Counting the levels of a string-breaking potential for strangeonium

In the continuum in three dimensions, H = −2∇² + V(r), in GeV and GeV⁻¹, for two quarks of mass 0.5, with V(r) = −0.5/r + 4(1 − e^(−0.05r)). For E = 3, 2.6 and 2, limit the number N(ℓ) of levels below E with angular momentum ℓ, and the total Σ(2ℓ + 1)N(ℓ).

Limits and their constants are rounded outwards to the digits shown (lower ones down, upper ones up), before being turned into whole counts. The tables' limits and the percentages come from the printed numbers.

In t = ln r, N(ℓ) counts the levels of −d²/dt² − q below −λ², where λ = ℓ + ½ and q = r²(E − V)/2. At E = 3, q = 0.25r − 0.5r² + 2r²e^(−0.05r), which peaks at r ≈ 17 and vanishes at 28.1. As q ≤ 106.8 ≤ 10.5², only ℓ ≤ 9 can count (Hardy). Each nodal interval needs its own share of ∫q₊^p dt, where q₊ = max(q, 0) (Bargmann for p = 1, otherwise Glaser–Martin–Grosse–Thirring):
∫q₊ dt ≈ 137.54, times 1/2, gives N ≤ 68.77/λ
∫q₊² dt ≈ 10058, times 3/16, gives N ≤ 1886/λ³
∫q₊⁴ dt ≈ 7.9984×10⁷, times 945/8192, gives N ≤ 9227000/λ⁷
∫√q₊ dt ≈ 20.369, times 2/π, gives N ≤ 12.97, as V is monotonic (Calogero–Cohn)
Solvable wells in t, with y ∝ r^b, give both limits. Morse's c + A(2y − y²) has ⌈(√A − √(λ² − c))/|b| − ½⌉ levels. Pöschl and Teller's c + Ay/(1 + y)² has ⌈(√(A + b²/4) − 2√(λ² − c))/b − ½⌉ levels. A negative count means none. Interval arithmetic proves:
(a) Aimed at ℓ = 6, y = (r/17)^(5/4) allows q ≥ −34.41 + 140(2y − y²), so N ≥ ⌈8.965 − 4√(λ² + 34.41)/5⌉.
(b) Aimed at ℓ = 0, y = (r/17)^(3/2) allows q ≥ −2.54 + 100(2y − y²), so N ≥ ⌈37/6 − 2√(λ² + 2.54)/3⌉.
(c) Aimed at ℓ = 6, y = (r/15)⁴ allows q ≤ 29.27 + 396y/(1 + y)², so N ≤ ⌈4.500 − √(λ² − 29.27)/2⌉ for λ² > 29.27.
(d) Aimed at ℓ = 0, y = r/16 allows q ≤ 110(2y − y²), so N ≤ ⌈9.989 − λ⌉.
The table has the three integral limits that depend on λ, which are to be rounded down, and the lettered ones, which are to be rounded up. Then come the range that all the limits prove, Calogero and Cohn's included, and the true N from a validated node count.
ℓ | p=1 | p=2 | p=4 | (a) | (b) | (c) | (d) | proved | N
0 | 137.6 | 15100 | 1190000000 | 4.25 | 5.05 | none | 9.49 | 6–10 | 6
1 | 45.9 | 559 | 541000 | 4.12 | 4.70 | none | 8.49 | 5–9 | 6
2 | 27.6 | 121 | 15200 | 3.86 | 4.19 | none | 7.49 | 5–8 | 5
3 | 19.7 | 43.99 | 1440 | 3.50 | 3.60 | none | 6.49 | 4–7 | 4
4 | 15.3 | 20.7 | 247 | 3.05 | 2.98 | none | 5.49 | 4–6 | 4
5 | 12.6 | 11.4 | 60.7 | 2.53 | 2.34 | 4.01 | 4.49 | 3–5 | 3
6 | 10.6 | 6.87 | 18.9 | 1.96 | 1.70 | 2.70 | 3.49 | 2–3 | 3
7 | 9.17 | 4.48 | 6.92 | 1.34 | 1.05 | 1.91 | 2.49 | 2 | 2
8 | 8.10 | 3.08 | 2.88 | 0.70 | 0.40 | 1.23 | 1.49 | 1–2 | 1
9 | 7.24 | 2.20 | 1.33 | 0.03 | −0.26 | 0.60 | 0.49 | 1 | 1
The total, 251, is bracketed by 6 + 15 + 25 + 28 + 36 + 33 + 26 + 30 + 17 + 19 = 235 and 10 + 27 + 40 + 49 + 54 + 55 + 39 + 30 + 34 + 19 = 357. For ℓ ≤ 9, Bargmann alone allows 1341, and all the integrals 612. Numerically, as λ rises from ½, N drops at λ ≈ 1.63, 3.35, 4.99, 6.57, 8.11 and 9.60. These have Σλ ≈ 34.25 and Σλ³ ≈ 1868, which are 50% and 99% of their Lieb–Thirring limits, 68.77 and 1886.

At E = 2.6, q = 0.25r − 0.7r² + 2r²e^(−0.05r), which peaks at r ≈ 13 and vanishes at 21.3. As q ≤ 61.45 ≤ 8.5², only ℓ ≤ 7 can count. The integrals are about 77.044, 3222.8, 8457100 and 15.221, so N ≤ 38.53/λ, 604.3/λ³, 975600/λ⁷ and 9.69.
(a) Aimed at ℓ = 5, y = (r/13)^(5/4) allows q ≥ −23.75 + 84(2y − y²), so N ≥ ⌈6.832 − 4√(λ² + 23.75)/5⌉.
(b) Aimed at ℓ = 0, y = (r/13)^(3/2) allows q ≥ −1.61 + 55(2y − y²), so N ≥ ⌈4.444 − 2√(λ² + 1.61)/3⌉.
(c) Aimed at ℓ = 5, y = (r/12)⁴ allows q ≤ 18.62 + 200y/(1 + y)², so N ≤ ⌈3.071 − √(λ² − 18.62)/2⌉ for λ² > 18.62.
(d) Aimed at ℓ = 0, y = r/12 allows q ≤ 63(2y − y²), so N ≤ ⌈7.438 − λ⌉.
ℓ | p=1 | p=2 | p=4 | (a) | (b) | (c) | (d) | proved | N
0 | 77.1 | 4840 | 125000000 | 2.91 | 3.53 | none | 6.94 | 4–7 | 5
1 | 25.7 | 180 | 57100 | 2.75 | 3.13 | none | 5.94 | 4–6 | 4
2 | 15.5 | 38.7 | 1600 | 2.45 | 2.57 | none | 4.94 | 3–5 | 3
3 | 11.1 | 14.1 | 152 | 2.03 | 1.96 | none | 3.94 | 3–4 | 3
4 | 8.57 | 6.64 | 26.2 | 1.52 | 1.32 | 2.44 | 2.94 | 2–3 | 2
5 | 7.01 | 3.64 | 6.41 | 0.95 | 0.68 | 1.37 | 1.94 | 1–2 | 2
6 | 5.93 | 2.21 | 1.991 | 0.33 | 0.02 | 0.65 | 0.94 | 1 | 1
7 | 5.14 | 1.44 | 0.74 | −0.33 | −0.63 | 0.01 | −0.06 | 0 | 0
The total, 106, is bracketed by 4 + 12 + 15 + 21 + 18 + 11 + 13 = 94 and 7 + 18 + 25 + 28 + 27 + 22 + 13 = 140.

At E = 2, q = 0.25r − r² + 2r²e^(−0.05r), which peaks at r ≈ 9.0 and vanishes at 14.2. As q ≤ 24.55 ≤ 5.5², only ℓ ≤ 4 can count. The integrals are about 30.161, 499.86, 208500 and 9.6030, so N ≤ 15.09/λ, 93.73/λ³, 24060/λ⁷ and 6.12.
(a) Aimed at ℓ = 0, y = (r/9)^(3/2) allows q ≥ −1.12 + 24(2y − y²), so N ≥ ⌈2.765 − 2√(λ² + 1.12)/3⌉.
(b) Aimed at ℓ = 3, y = (r/8.3)⁴ allows q ≤ 7.66 + 76y/(1 + y)², so N ≤ ⌈1.737 − √(λ² − 7.66)/2⌉ for λ² > 7.66.
(c) Aimed at ℓ = 0, y = (r/6.8)^(5/2) allows q ≤ 0.23 + 120y/(1 + y)², so N ≤ ⌈3.911 − 4√(λ² − 0.23)/5⌉.
ℓ | p=1 | p=2 | p=4 | (a) | (b) | (c) | proved | N
0 | 30.2 | 750 | 3080000 | 1.98 | none | 3.80 | 2–4 | 3
1 | 10.1 | 27.8 | 1410 | 1.54 | none | 2.78 | 2–3 | 2
2 | 6.04 | 5.999 | 39.5 | 0.95 | none | 1.95 | 1–2 | 2
3 | 4.32 | 2.19 | 3.74 | 0.32 | 0.67 | 1.14 | 1 | 1
4 | 3.36 | 1.03 | 0.65 | −0.32 | −0.03 | 0.34 | 0 | 0
The total, 26, is bracketed by 2 + 6 + 5 + 7 = 20 and 4 + 9 + 10 + 7 = 30.